Consistent marginals for a spin-½ chain with XXZ, ZXX and ZZ terms

Each site n ∈ ℤ has a spin ½, with Pauli matrices Xₙ, Yₙ, Zₙ, and

H = Σₙ [−XₙXₙ₊₁Zₙ₊₂ − ZₙXₙ₊₁Xₙ₊₂ + ZₙZₙ₊₁].

Bound the ground-state energy per site, e, by requiring a cluster's density matrix to look translation invariant.

Gaps and percentages come from the printed, rounded numbers, unless stated otherwise.

On sites 1…4, sharing each term equally among its copies gives

K = −(1/2) (X₁X₂Z₃ + X₂X₃Z₄ + Z₁X₂X₃ + Z₂X₃X₄) + (1/3) (Z₁Z₂ + Z₂Z₃ + Z₃Z₄),

whose translates add up to H. The sectors of K begin at −1.8543 for even parity of the number of steps down from all spins up and −1.621 for odd. The lowest is a root of 3λ³ + λ² − 9λ − 1. So e ≥ −1.855 (bounds are verified and rounded outwards). Averaged over translations, the true state has the same reduced density matrix (marginal) on sites 1, 2, 3 and on 2, 3, 4, and minimizing ⟨K⟩ under that condition raises the bound to −1.696. To see what matters, each row below requires one more operator to have the same mean on all its copies in the cluster. Each was picked for its gain and simplicity, from up to 13 tried at that step.

operator | copies' means in the previous optimal density matrix | e ≥ | part of the full gain so far | lost if only this row is dropped (from unrounded values)
XₙXₙ₊₁Zₙ₊₂ | 0.94, 0.28 | −1.742 | 71% | 1%
ZₙXₙ₊₁Xₙ₊₂ | 0.41, 0.84 | −1.717 | 87% | 7%
ZₙYₙ₊₁Yₙ₊₂ | 0.26, 0.46 | −1.717 | 87% | 13%
ZₙZₙ₊₁ | −0.51, −0.41, −0.33 | −1.708 | 92% | 10%
XₙXₙ₊₂ | −0.06, −0.32 | −1.696 | 100% | 7%

The multipliers of these conditions add terms that cancel between translates. Rounded, they give the certificate

K′ = −0.44 X₁X₂Z₃ − 0.56 X₂X₃Z₄ − 0.62 Z₁X₂X₃ − 0.38 Z₂X₃X₄ + 0.4 Z₁Z₂ + 0.1 Z₂Z₃ + 0.5 Z₃Z₄ − 0.2 Z₁Y₂Y₃ + 0.2 Z₂Y₃Y₄ + 0.1 X₁X₃ − 0.1 X₂X₄.

The sectors of K′ begin at −1.703 for even parity and −1.702 for odd. So e ≥ −1.703. The last row's −1.696 uses the multipliers before rounding, in a separate certificate.

Matrix-product states of bond dimension χ give e ≤ −1.216 (χ = 2), −1.311 (χ = 4), −1.343 (χ = 8) and −1.348 (χ = 16 to 32). The best product state found has −1.010, so the correlation energy is about 0.338. The table's three lower bounds impose no condition, equal means for the terms of H, and equal marginals. The gap from the third to −1.348 is given relative to the correlation energy.

cluster | states | no condition | terms of H | marginals | gap | time
1, 2, 3 | 8 | −2.237 | −2.237 | −2.237 | 263% | 0.4 s
1…4 | 16 | −1.855 | −1.717 | −1.696 | 103% | 0.03 s
1…5 | 32 | −1.622 | −1.556 | −1.471 | 36% | 0.03 s
1…6 | 64 | −1.558 | −1.479 | −1.454 | 31% | 0.07 s
1…7 | 128 | −1.545 | −1.448 | −1.406 | 17% | 0.8 s

Hence −1.406 ≤ e ≤ −1.348. The lower bound comes from the marginals on sites 1…7, by a separate certificate that is not printed. On sites 1…7, operators outside H close 42% of the gap left at −1.448.

uncertified mean | optimum on 4 spins | on 7 | trial state
XₙXₙ₊₁Zₙ₊₂ | 0.662 | 0.467 | 0.419
ZₙXₙ₊₁Xₙ₊₂ | 0.662 | 0.467 | 0.419
ZₙZₙ₊₁ | −0.371 | −0.472 | −0.510
ZₙYₙ₊₁Yₙ₊₂ | 0.346 | 0.271 | 0.249
XₙXₙ₊₂ | −0.200 | −0.112 | −0.097

The optimum has entropy 1.56 bits on sites 1…4 but 1.86 on 1, 2, 3, a drop that no translation-invariant state can have. On 1…7 the drop is 0.35 bits.

With coefficient g on O = ZₙZₙ₊₁, equal marginals within sites 1…6 and freshly optimized trial states with χ ≤ 16 give:

g | e ≥ | e ≤ | product state | gap | ⟨O⟩ at the optimum | in the trial state
0.25 | −1.181 | −1.051 | −0.802 | 52% | −0.191 | −0.271
0.5 | −1.246 | −1.130 | −0.843 | 40% | −0.322 | −0.358
1 | −1.454 | −1.348 | −1.010 | 31% | −0.497 | −0.511
1.5 | −1.732 | −1.641 | −1.500 | 65% | −0.606 | −0.662
2 | −2.053 | −2.015 | −2.000 | 253% | −0.675 | −0.851